Confining the equilibrium size of ¹Πu in two electrons on two charges 5/4

Two electrons move in the continuum around fixed point charges: X(1) and X(2) are a distance R apart. In atomic units Ĥ = h₁ + h₂ + 1/r₁₂ + C/R, with h = −∇²/2 − (5/4)/r_X(1) − (5/4)/r_X(2). Here C/R is the centres' exact repulsion, so C is 1.5625. The point group is D∞h, of whose rotations about the z axis only multiples of 45° are used to sort the states. E(R) is the lowest level in ¹Πu (transforming like x) or ¹Φu. Where is its minimum?

Bounds are rounded outwards (lower ones down, upper ones up), and each chord's constant term comes from its rounded slope. Gaps and the percentage come from the printed numbers, and the gaps are rounded up.

At each size, h is replaced by certified lower bounds on its levels, and 1/r₁₂ by the smaller (Q r₁₂ Q)⁻¹ on a set Q of orbital pairs. That is Bazley's lower bound on E, and it also gives a ρ below the next level. A normalized ψ of K correlated Gaussians gives the upper bound λ, with residual r = (Ĥ − λ)ψ. For a shift c that makes Ĥ + c positive, (Ĥ − E)(Ĥ − ρ)/(Ĥ + c) ≥ 0. This weighted form of Temple's inequality puts E within the gap μ(ρ + c)/(ρ − λ) of λ, for a certified μ ≥ ⟨r|(Ĥ + c)⁻¹|r⟩, rounded up far enough to cover the rounding of λ. An uncertified scan with a small basis locates the well and guides the choice of sizes. At R = 2.05, where ρ = −0.923 and c = 4.338:

K | λ | weighted gap
8 | −1.0162 | 0.00462·3.415/0.0932 ≤ 0.1693
16 | −1.0183 | 0.000847·3.415/0.0953 ≤ 0.0304
32 | −1.01873 | 8.96×10⁻⁵·3.415/0.09573 ≤ 0.00320
64 | −1.018768 | 1.07×10⁻⁵·3.415/0.095768 ≤ 0.000382
128 | −1.018772 | 2.95×10⁻⁶·3.415/0.095772 ≤ 0.000106
256 | −1.0187727 | 8.31×10⁻⁷·3.415/0.0957727 ≤ 0.0000297

The well's lowest upper bound is U = −1.0187727, at R = 2.05. Other sizes, each with its own c, can do with fewer Gaussians where they lie well above that:

R | Bazley | ρ | K | λ | weighted gap | best lower bound L | seconds
0.5 | 0.2598 | 0.367 | 8 | 0.2671 | 0.00701·6.842/0.0999 ≤ 0.4802 | 0.2598 | 9.7
1.1 | −0.8684 | −0.761 | 8 | −0.8614 | 0.00492·4.819/0.1004 ≤ 0.2362 | −0.8684 | 9.3
1.63 | −1.0115 | −0.905 | 64 | −1.003185 | 1.37×10⁻⁵·3.837/0.098185 ≤ 0.000536 | −1.003721 | 14
1.88 | −1.0248 | −0.920 | 128 | −1.016861 | 3.15×10⁻⁶·3.549/0.096861 ≤ 0.000116 | −1.016977 | 27
1.98 | −1.0261 | −0.922 | 256 | −1.0185021 | 7.15×10⁻⁷·3.589/0.0965021 ≤ 0.0000266 | −1.0185287 | 67
2.015 | −1.0262 | −0.923 | 256 | −1.0187169 | 8.09×10⁻⁷·3.602/0.0957169 ≤ 0.0000305 | −1.0187474 | 63
2.05 | −1.0261 | −0.923 | 256 | −1.0187727 | 8.31×10⁻⁷·3.415/0.0957727 ≤ 0.0000297 | −1.0188024 | 76
2.077 | −1.0261 | −0.923 | 256 | −1.0187165 | 8.34×10⁻⁷·3.425/0.0957165 ≤ 0.0000299 | −1.0187464 | 74
2.11 | −1.0257 | −0.923 | 256 | −1.0185406 | 8.28×10⁻⁷·3.437/0.0955406 ≤ 0.0000298 | −1.0185704 | 59
2.2 | −1.0245 | −0.923 | 128 | −1.017539 | 2.90×10⁻⁶·3.467/0.094539 ≤ 0.000107 | −1.017646 | 26
2.43 | −1.0190 | −0.920 | 64 | −1.012517 | 1.65×10⁻⁵·3.337/0.092517 ≤ 0.000596 | −1.013113 | 14
3 | −0.9999 | −0.921 | 64 | −0.994540 | 1.86×10⁻⁵·3.459/0.073540 ≤ 0.000875 | −0.995415 | 13
4.2 | −0.9711 | −0.904 | 8 | −0.9647 | 0.00545·3.424/0.0607 ≤ 0.3075 | −0.9711 | 8.7
6.3 | −0.9649 | −0.945 | 8 | −0.9620 | 0.00278·3.507/0.0170 ≤ 0.5735 | −0.9649 | 7.3
9.5 | −0.9694 | −0.906 | 8 | −0.9676 | 0.00224·3.63/0.0616 ≤ 0.1320 | −0.9694 | 6.4

Scaling lengths by R turns R²Ĥ into a kinetic energy plus R times a fixed potential, so R²E is concave and lies above its chords. Between sizes a and b, R²(E − U) is therefore at least its own chord less |U|(R − a)(b − R). Give each size with L > U the reach w = R√((L − U)/|U|), rounded down. By Cauchy–Schwarz, E stays above U between two sizes whose reaches add up to more than the step between them:

R | L − U | w | w + next w, against the step
0.5 | 1.2785727 | 0.56 | 0.982 > 0.6
1.1 | 0.1503727 | 0.422 | 0.62 > 0.53
1.63 | 0.0150517 | 0.198 | 0.2769 > 0.25
1.88 | 0.0017957 | 0.0789 | 0.1095 > 0.1
1.98 | 0.0002440 | 0.0306 | 0.0406 > 0.035
2.015 | 0.0000253 | 0.01 | —
2.05 | −0.0000297 | no reach | —
2.077 | 0.0000263 | 0.0105 | 0.0402 > 0.033
2.11 | 0.0002023 | 0.0297 | 0.1028 > 0.09
2.2 | 0.0011267 | 0.0731 | 0.2541 > 0.23
2.43 | 0.0056597 | 0.181 | 0.635 > 0.57
3 | 0.0233577 | 0.454 | 1.362 > 1.2
4.2 | 0.0476727 | 0.908 | 2.348 > 2.1
6.3 | 0.0538727 | 1.44 | 3.53 > 3.2
9.5 | 0.0493727 | 2.09 | —

For small R, uniting the centres and dropping the electrons' repulsion (1s², charge 5/2) gives E ≥ −6.25 + 1.5625/R, which is at least 1.56 up to R = 0.2. Its reach there is 0.318, and 0.878 > 0.3 joins it to R = 0.5. Over R ≤ 9.5, then, E is lowest between R = 2.015 and 2.077 (±1.5%), which proves a local minimum. The chords there, rounded down to R²E ≥ 4.2214979 − 4.1478122R and 4.3195656 − 4.1956501R, keep E above −1.018854 and −1.018823, so that minimum is in [−1.018854, −1.0187727]. E is at least −0.9649 at R = 6.3 and down to −0.9676 or less at 9.5, so a barrier separates the well from the latter size. Scaling a trial function of kinetic energy T from its own size a gives E(R) ≤ T(a/R)² + (λ − T)(a/R). That is weakest between R = 4.2 and 6.3, where T = 0.9166 and 0.9763, and keeps E below −0.919 all the way. So the barrier is between 0.0538727 and 0.099854 high. The minimum is at least 0.543646 above separated centres with one 1s electron on a charge 5/4 and one 1s electron on another charge 5/4 (−25/32 − 25/32 = −1.5625). Bazley's bounds alone first exceed U at R = 1.63 and 3, going outwards.